Completing the square for a quadratic potential with a 1/r⁴ core in three dimensions

(a) A particle in three dimensions has H = −∇² + V with V = 2r² + 4/r⁴ (ħ²/2m = 1). E₀ is its lowest energy with angular momentum ℓ = 1. Bound E₀ from below by factorizing H, and from above by a trial state.
(b) As in (a), with V = 4r² + 4/r⁴.

Bounds are rounded outwards (lower ones down, upper ones up). Gaps, and the percentages by which bounds miss, come from the rounded numbers as printed.

(a) Writing ψ = rYf(r), with Y a spherical harmonic, makes f a radial function in 5 dimensions, with ∇²f = f″ + 4f′/r and weight r⁴.

For real W(r), integrating ‖f′ + Wf‖² by parts gives H = A†A + U, with A = d/dr + W and U = V + div W − W², where div W = W′ + 4W/r (it is enough to treat f that vanish near r = 0). As A†A ≥ 0, E₀ ≥ inf U, and a number lies under U if the difference can be written with no negative term.

With W = ar, U = (2 − a²)r² + 5a + 4/r⁴, and inf U is largest near a = 1.13. For W = r,
  div W = 5 and W² = r²
  U = r² + 5 + 4/r⁴
  r⁴(U − 8) = r⁶ − 3r⁴ + 4 = (r² − 2)²(r² + 1) ≥ 0
so E₀ ≥ 8.

Upper bound. The mean energy of any trial state is at least E₀. Take f = φ = r^(11/2) e^(−5r), so that f′/φ = 11/(2r) − 5. Averaging over the normalized φ², ⟨rⁿ⁺¹⟩/⟨rⁿ⟩ = (n + 16)/10, so ⟨1/r⁴⟩ = 250/819, ⟨1/r²⟩ = 10/21, ⟨1/r⟩ = 2/3 and ⟨r²⟩ = 68/25. Then
  kinetic = ⟨25 − 55/r + 121/(4r²)⟩ = 25 − 110/3 + 605/42 = 115/42
  potential = ⟨2r² + 4/r⁴⟩ = 136/25 + 1000/819 = 136384/20475
and E₀ ≤ 115/42 + 136384/20475 < 9.40.

So 8.00 ≤ E₀ ≤ 9.40, a gap of 30% of the height above the bottom of the well (4.62). Numerically (uncertified) E₀ ≈ 9.381. On the same scale the lower bound misses it by 30%, and the upper by 0.41%. In the numerical state, ⟨A†A⟩ makes up 31% of E₀ − 8 and ⟨U − 8⟩ the other 69%.

(b) With W = ar, U = (4 − a²)r² + 5a + 4/r⁴, and inf U is largest near a = 1.50. For W = 3r/2,
  div W = 15/2 and W² = 9r²/4
  U = 7r²/4 + 15/2 + 4/r⁴
  r⁴(U − 47/4) = 7r⁶/4 − 17r⁴/4 + 4 = (7/4)r²(r² − 3/2)² + (r² − 2)² + r²/16 ≥ 0
so E₀ ≥ 47/4 = 11.75.

Upper bound. Take f = (1 − r/3)φ with φ = r^(11/2) e^(−5r), so that f′/φ = 5r/3 − 43/6 + 11/(2r). Averaging over the normalized φ², ⟨rⁿ⁺¹⟩/⟨rⁿ⟩ = (n + 16)/10, so ⟨1/r⁴⟩ = 250/819, ⟨1/r³⟩ = 100/273, ⟨1/r²⟩ = 10/21, ⟨1/r⟩ = 2/3, ⟨r⟩ = 8/5, ⟨r²⟩ = 68/25, ⟨r³⟩ = 612/125 and ⟨r⁴⟩ = 5814/625. Then
  norm = ⟨r²/9 − 2r/3 + 1⟩ = 68/225 − 16/15 + 1 = 53/225
  kinetic = ⟨25r²/9 − 215r/9 + 2509/36 − 473/(6r) + 121/(4r²)⟩ = 68/9 − 344/9 + 2509/36 − 473/9 + 605/42 = 221/252
  potential = ⟨4r⁴/9 − 8r³/3 + 4r² + 4/(9r²) − 8/(3r³) + 4/r⁴⟩ = 2584/625 − 1632/125 + 272/25 + 40/189 − 800/819 + 1000/819 = 529624/219375
and E₀ ≤ (221/252 + 529624/219375)/(53/225) < 13.973.

So 11.750 ≤ E₀ ≤ 13.973, a gap of 35% of the height above the bottom of the well (6.39). Numerically (uncertified) E₀ ≈ 13.9498. On the same scale the lower bound misses it by 34%, and the upper by 0.36%. In the numerical state, ⟨A†A⟩ makes up 37% of E₀ − 47/4 and ⟨U − 47/4⟩ the other 63%.